How small can Tl⁸⁺ be?

The thallium ion Tl⁸⁺ has 73 electrons and a fixed nucleus, with H = Σᵢ(−½∇ᵢ² − 81/rᵢ) + W (continuum, nonrelativistic, atomic units), where W sums 1/rᵢⱼ over 2628 pairs. What do bounds on energies prove about ⟨Σrᵢ⟩, ⟨Σrᵢ²⟩ and ⟨Σ1/rᵢ²⟩ in an exact ground state, of energy E?

Bounds are rounded outwards (lower ones down, upper ones up), as are the two percentages that pin ⟨Σ1/rᵢ²⟩. The gap and percentages come from the printed numbers.

The Hartree–Fock determinant [Xe] 4f¹⁴ 5d⁵ ⁶S gives E ≤ −18944. So for an observable A and any number t, a lower bound L on H + tA gives, in the ground state, t⟨A⟩ ≥ L − E ≥ L + 18944. Smearing the 73 electrons to Gaussians of width s lowers their repulsion, and their difference from a screening charge (charges q shaped like exp(−r²/a²)) has a positive Coulomb energy. Dropping that square gives Onsager's inequality W ≥ Σᵢu(rᵢ) − D, with u(r) = maxₛ[Σq erf(r/√(a² + s²))/r − 1/(√(2π)s)] and D = ΣΣqq′/√(π(a² + a′²)). That leaves independent electrons, whose lowest levels we add up. At t = 0, (q, a) = (3.7, 0.026), (14.8, 0.096), (32.7, 0.3), (21.4, 0.75) gives D ≤ 7163.43 (the unrounded sum of self-energies near 210, 910, 1422, 244 and cross terms near 621, 453, 119, 1734, 473, 978). At a few radii, with one term for each Gaussian and the smeared electron's self-energy last, adding the terms as rounded:

r | best s | u(r) | screened charge 81 − ru
0.01 | 0.013 | 138 + 172 + 123 + 32 − 31 = 434 | 76.7
0.03 | 0.018 | 101 + 166 + 122 + 32 − 22 = 399 | 69.0
0.1 | 0.038 | 36.9 + 122.7 + 117.7 + 32.0 − 10.5 = 298.8 | 51.1
0.3 | 0.089 | 12.3 + 49.3 + 89.9 + 30.4 − 4.5 = 177.4 | 27.8
1 | 0.32 | 3.70 + 14.80 + 32.66 + 19.63 − 1.25 = 69.54 | 11.5
3 | 1.2 | 1.23 + 4.93 + 10.89 + 7.11 − 0.33 = 23.83 | 9.5

Lower bounds on the filled levels of −½∇² − 81/r + u are 1s² −2861.05, 2s² −489.16, 2p⁶ −472.61, 3s² −121.41, 3p⁶ −113.21, 3d¹⁰ −97.50, 4s² −31.15, 4p⁶ −27.49, 4d¹⁰ −20.61, 4f¹⁴ −11.26, 5s² −9.18, 5p⁶ −7.87, 5d⁵ −5.63, so E ≥ −12117.87 − 7163.43 ≥ −19282. That gap, 338 or 1.8% of the upper bound's size, gets divided by t, so t can't be small, while a large t distorts the atom.

The virial theorem puts the kinetic energy at T ≤ 19282. Hardy's inequality gives ⟨Σ1/rᵢ²⟩ ≤ 8T ≤ 154256. Filling oscillator shells, 2 × 1.5 + 6 × 2.5 + 12 × 3.5 + 20 × 4.5 + 30 × 5.5 + 3 × 6.5 = 334.5, gives ⟨Σrᵢ²⟩ ≥ 334.5²/2T ≥ 2.9. Filling hydrogenic ones gives ⟨Σ1/rᵢ⟩ ≤ 2√((2/2 + 8/8 + 18/18 + 32/32 + 13/50)T) ≤ 574, so ⟨Σrᵢ⟩ ≥ 73²/574 ≥ 9.2. Adding tA to the one-electron potential, and refitting the screening, gives, around the best t:

A | t | L | ⟨A⟩
Σ1/rᵢ² | −0.02 | −20041 | ≤ 54850
Σ1/rᵢ² | −0.05 | −21526 | ≤ 51640
Σ1/rᵢ² | −0.1 | −26396 | ≤ 74520
Σ1/rᵢ² | 0.03 | −18355 | ≥ 19633
Σ1/rᵢ² | 0.07 | −17380 | ≥ 22342
Σ1/rᵢ² | 0.15 | −15944 | ≥ 20000
Σrᵢ | 70 | −17477 | ≥ 20.9
Σrᵢ | 150 | −15710 | ≥ 21.5
Σrᵢ | 300 | −12832 | ≥ 20.3
Σrᵢ² | 70 | −18349 | ≥ 8.5
Σrᵢ² | 150 | −17590 | ≥ 9.0
Σrᵢ² | 300 | −16521 | ≥ 8.0

With the term 150r², (q, a) = (1.8, 0.018), (6, 0.052), (15.6, 0.13), (49.6, 0.34) gives D ≤ 8869.46 and, per electron, the lower bounds 1s² −2818.31, 2s² −450.43, 2p⁶ −433.43, 3s² −84.35, 3p⁶ −76.13, 3d¹⁰ −60.45, 4s² 13.52, 4p⁶ 17.11, 4d¹⁰ 23.55, 4f¹⁴ 31.17, 5s² 63.17, 5p⁶ 64.86, 5g⁵ 66.24, so H + tA ≥ −8719.76 − 8869.46 ≥ −17590. Hence ⟨Σrᵢ²⟩ ≥ (−17590 + 18944)/150 ≥ 9.0. Compared with t = 0, this filling has 5 more in 5g, with 5 fewer in 5d.

With the term 150r, (q, a) = (2.5, 0.021), (9.3, 0.068), (23.4, 0.18), (37.7, 0.38) gives D ≤ 9012.61 and, per electron, the lower bounds 1s² −2807.97, 2s² −433.26, 2p⁶ −417.43, 3s² −58.85, 3p⁶ −51.29, 3d¹⁰ −37.06, 4s² 46.02, 4p⁶ 49.40, 4d¹⁰ 55.40, 4f¹⁴ 62.46, 5s² 95.27, 5p⁶ 96.88, 5d⁵ 99.43, so H + tA ≥ −6697.23 − 9012.61 ≥ −15710. Hence ⟨Σrᵢ⟩ ≥ (−15710 + 18944)/150 ≥ 21.5.

The term −0.05/r² lowers the effective l of s states to √(¼ − 0.1) − ½ = −0.11. Then (q, a) = (3.4, 0.022), (13.9, 0.087), (31.9, 0.28), (23.4, 0.71) gives D ≤ 7332.66 and, per electron, the lower bounds 1s² −3723.35, 2s² −573.44, 2p⁶ −490.99, 3s² −139.31, 3p⁶ −116.49, 3d¹⁰ −98.20, 4s² −35.46, 4p⁶ −28.06, 4d¹⁰ −20.53, 4f¹⁴ −10.95, 5s² −10.09, 5p⁶ −7.92, 5d⁵ −5.56, so H + tA ≥ −14192.46 − 7332.66 ≥ −21526. Hence ⟨Σ1/rᵢ²⟩ ≤ (−21526 + 18944)/(−0.05) ≤ 51640.

For comparison, per electron in the determinant's (not canonical) orbitals:

subshell | ⟨1/r²⟩ | ⟨r⟩ | ⟨r²⟩
1s | 12974 | 0.0187 | 0.000466
2s | 1455 | 0.0786 | 0.00723
2p | 486 | 0.0664 | 0.00533
3s | 333 | 0.198 | 0.0445
3p | 111 | 0.188 | 0.0409
3d | 64.8 | 0.164 | 0.0314
4s | 84.9 | 0.432 | 0.211
4p | 28.1 | 0.436 | 0.215
4d | 15.3 | 0.441 | 0.224
4f | 8.70 | 0.453 | 0.243
5s | 18.3 | 0.951 | 1.01
5p | 5.85 | 1.01 | 1.13
5d | 2.74 | 1.16 | 1.51
sum over all 73 | 34453 | 31.8 | 24.4

So ⟨Σ1/rᵢ²⟩, of which 1s supplies 75%, is pinned between 64% and 150% of the determinant's value. The bound on ⟨Σrᵢ⟩ reaches 68% (from T alone, 29%), and that on ⟨Σrᵢ²⟩, of which 5d supplies 31%, reaches 37% (from T alone, 12%). Neither gets an upper bound, since for t < 0 the energy is unbounded below.